Bottom of the lowest band, from local energies, in a body-centred cubic lattice with space group I2₁3

A particle in the infinite continuum has H = −∇² + V, where

V = −0.1 C₁ + 0.1 C₂
C₁ = sin(x + y) + sin(x − y) + cyclic
C₂ = cos 2x + cos 2y + cos 2z

Lengths are in units of a/2π and energies of (2πħ/a)²/2m, for a cube of side a. Reciprocal vectors G = (h, j, l) have integer entries with h + j + l even, and |G|² = h² + j² + l². Bound the least energy E₀, which is measured from V's mean. “+ cyclic” adds the two images, under x → y → z → x, of all the terms before it in its sum.

Bounds and percentage ranges are rounded outwards (lower limits down, upper ones up). Percentages come from the printed numbers.

Term by term V ≥ −(0.1×6 + 0.1×3) = −0.9, and subdividing the cell proves V ≥ v = −0.425. To improve on E₀ ≥ −0.425, write H = (∇ + ∇S)†·(∇ + ∇S) + ε, with S real and periodic. Here ε = V + ∇²S − |∇S|² is the local energy of exp(−S). The first term is nonnegative and annihilates exp(−S), so min ε ≤ E₀ ≤ max ε (Barta).

Build S from C₁ and C₂. Each symmetrized wave C below has −∇²C = tC, so its coefficient in ∇Cᵢ·∇Cⱼ is that in CᵢCⱼ times (tᵢ + tⱼ − t)/2.

wave | t | size at most
C₁ | 2 | 6
C₂ | 4 | 3
C₃ = sin 2x cos y sin z + cyclic | 6 | 3
C₄ = cos 2x sin y cos z + cyclic | 6 | 3
C₅ = cos(2x + 2y) + cos(2x − 2y) + cyclic | 8 | 6
C₆ = sin(3x + y) + sin(3x − y) + cyclic | 10 | 6
C₇ = sin(3x + z) − sin(3x − z) + cyclic | 10 | 6
C₈ = cos 4x + cos 4y + cos 4z | 16 | 3

C₁² = 3 + 4 C₃ − (1/2) C₅, so |∇C₁|² = 6 − 4 C₃ + C₅
C₁C₂ = 2 C₄ + (1/2) C₆ + (1/2) C₇, so ∇C₁·∇C₂ = −C₆ − C₇
C₂² = 3/2 + C₅ + (1/2) C₈, so |∇C₂|² = 6 − 2 C₈

For S = s₁C₁ + s₂C₂, ε has mean −6 s₁² − 6 s₂², and its terms include C₁ times −0.1 − 2 s₁ and C₂ times 0.1 − 4 s₂.

The coefficients −0.05 and 0.025 would make ∇²S cancel V. Taking just that, S = −0.05 C₁ + 0.025 C₂ gives
ε = −0.01875 + 0.01 C₃ − 0.0025 C₅ − 0.0025 C₆ − 0.0025 C₇ + 0.00125 C₈.
The waves add up to at most 0.07875 in size, so E₀ ≥ −0.0975.

Subdivision proves −0.0376 ≤ ε ≤ 0.001 everywhere.

Since min ε is concave in S, it can be maximized numerically, and then proved by subdivision. The listed waves join S in order of their terms' sizes in the last ε above. The shortfall is measured from the upper end of −0.018641 ≤ E₀ ≤ −0.018640, which Ritz's method and a Schur complement give in 628 fully symmetric functions (the ground state is positive, so it has that symmetry).

waves in S | rounded coefficients of C₁, C₂ | E₀ ≥ | relative shortfall | time
C₁ and C₂ | −0.048, 0.025 | −0.0362 | 94% | 0.1 s
+ C₃, C₅ | −0.049, 0.025 | −0.0322 | 73% | 0.1 s
+ C₄, C₆, C₇, C₈ | −0.050, 0.025 | −0.01949 | 4.6% | 0.5 s
+ 8 more from the previous row's ε | −0.050, 0.025 | −0.01906 | 2.3% | 0.7 s

The dual of the first row minimizes the energy over densities subject only to the uncertainty relation ⟨−∇²⟩ ≥ ⟨C₁⟩²/⟨6 − 4 C₃ + C₅⟩ and those for other mixtures of C₁ and C₂. These means are uncertified:

mean of | relaxed density | ground state
C₁ | 0.55 | 0.30
C₂ | −0.14 | −0.07
−∇² | 0.034 | 0.018

Second-order perturbation theory gives −0.1²×3/2 − 0.1²×(3/2)/4 ≈ −0.01875, which is provably too low, by 0.58% to 0.60% of |E₀|.